Bound states of a network with four attractive vertices and three leads

The wires are AB, AC, AD, CF, DE, DG, FH, FI, GJ, HI, HJ of length 1. Half-infinite leads start at C, F and H. A continuous ψ has the energy ∫ψ′² + Σαψ(vertex)², with α = −2 at A, E and J; α = −1 at I; α = 0 at B, C and D; α = 1 at F, G and H. Count the levels λ = −κ² below the continuum, and bound them.

Bounds on λ and κ are rounded outwards (lower ones down, upper ones up), and for the supersolution κ coth κℓ is rounded down and κ/sinh κℓ up. Percentages and factors come from the printed bounds, and are rounded up.

For given vertex values, named after the vertices, the least energy is approached with ψ linear on the wires and nearly constant on the leads:

A² + B² + 2C² + 3D² − E² + 4F² + 3G² + 4H² + I² − 2AB − 2AC − 2AD − 2CF − 2DE − 2DG − 2FH − 2FI − 2GJ − 2HI − 2HJ
= (B − A)² − (E + D)² + 2(C − A/2 − F/2)² − (1/2)(A + 2D + F)² + 6(D + F/6 − G/6)² + (17/6)(G + F/17 − 6J/17)² + (I − F − H)² + (48/17)(F − 17H/24 + J/48)² + (19/12)(H − 23J/38)² − (71/76)J².

With three negative squares, there are exactly three negative levels.

Cutting every wire at its midpoint lowers all levels, and forcing ψ = 0 at a vertex's neighbours raises the lowest. Either way, each attractive vertex is left at the centre of a star, whose κ solves one equation.

vertex | cut star | pinned star
A | κ[3 tanh(κ/2)] = 2, κ ≤ 1.223 | unbound: Σ1/ℓ = 3 ≥ 2
E | κ[tanh(κ/2)] = 2, κ ≤ 2.4 | κ[coth(κ)] = 2, κ ≥ 1.91
I | κ[2 tanh(κ/2)] = 1, κ ≤ 1.044 | unbound: Σ1/ℓ = 2 ≥ 1
J | κ[2 tanh(κ/2)] = 2, κ ≤ 1.544 | unbound: Σ1/ℓ = 2 ≥ 2

So −5.76 ≤ λ₁ ≤ −3.64.

For given vertex values, the least energy plus κ²∫ψ² is a quadratic form. Its matrix Q has the diagonal α + κ×(leads) + Σκ coth κℓ and the off-diagonals −κ/sinh κℓ. At κ = 1.98, (κ coth κℓ, κ/sinh κℓ) is (2.056, 0.558) for ℓ = 1. Rounded down and applied to (1, 1, 1, 2, 20, 1, 1, 1, 1, 1), Q gives

A: 4.168×1 − 0.558×(1 + 1 + 2) = 1.936
B: 2.056×1 − 0.558×1 = 1.498
C: 6.092×1 − 0.558×(1 + 1) = 4.976
D: 6.168×2 − 0.558×(1 + 20 + 1) = 0.06
E: 0.056×20 − 0.558×2 = 0.004
F: 9.148×1 − 0.558×(1 + 1 + 1) = 7.474
G: 5.112×1 − 0.558×(2 + 1) = 3.438
H: 9.148×1 − 0.558×(1 + 1 + 1) = 7.474
I: 3.112×1 − 0.558×(1 + 1) = 1.996
J: 2.112×1 − 0.558×(1 + 1) = 0.996

Such a positive vector with no negative row (a supersolution) makes Q positive semidefinite, so λ₁ ≥ −3.9204. In general Q has one negative pivot for each level below −κ². Take the pivots from A to J.

At κ = 1.975 they are 4.16, 1.98, 6.00, 6.08, 0.0012, 9.08, 2.79, 9.10, 3.03, 1.96, and at 1.974 the negative one is G's −7.7, so −3.9007 ≤ λ₁ ≤ −3.8966.
At κ = 0.824 they are 1.65, 0.731, 2.45, 2.58, −1.09, 5.12, 3.21, 5.32, 1.07, 0.0010, and at 0.823 the negative ones are E's −1.1 and J's −0.00050, so −0.6790 ≤ λ₂ ≤ −0.6773.
At κ = 0.589 they are 1.34, 0.447, 1.16, −0.698, 0.391, −1.81, 9.90, 4.94, 1.07, 0.022, and at 0.588 the negative ones are D's −0.74, F's −2.8 and J's −0.0033, so −0.3470 ≤ λ₃ ≤ −0.3457.

Against those upper bounds, κ² of the deepest cut stars overstates the binding energies by at most 48%, a factor of 3.6 and a factor of 4.4, and the supersolution, with κ set just above the numerical ground state's, overstates the first by at most 0.62%.

With R the inverse of the zero-energy form's matrix, changing one α by −1/Rᵥᵥ makes that form singular, and a level passes through zero.

vertex | α | Rᵥᵥ | the count becomes
A | −2 | −83/71 | 2 for α ≥ −95/83 ≈ −1.14
B | 0 | −12/71 | 2 for α ≥ 71/12 ≈ 5.92
C | 0 | 14/71 | 4 for α < −71/14 ≈ −5.07
D | 0 | 14/71 | 4 for α < −71/14 ≈ −5.07
E | −2 | −57/71 | 2 for α ≥ −43/57 ≈ −0.754
F | 1 | 35/71 | 4 for α < −36/35 ≈ −1.03
G | 1 | 17/71 | 4 for α < −54/17 ≈ −3.18
H | 1 | 17/71 | 4 for α < −54/17 ≈ −3.18
I | −1 | 149/71 | 4 for α < −220/149 ≈ −1.48
J | −2 | −76/71 | 2 for α ≥ −81/76 ≈ −1.07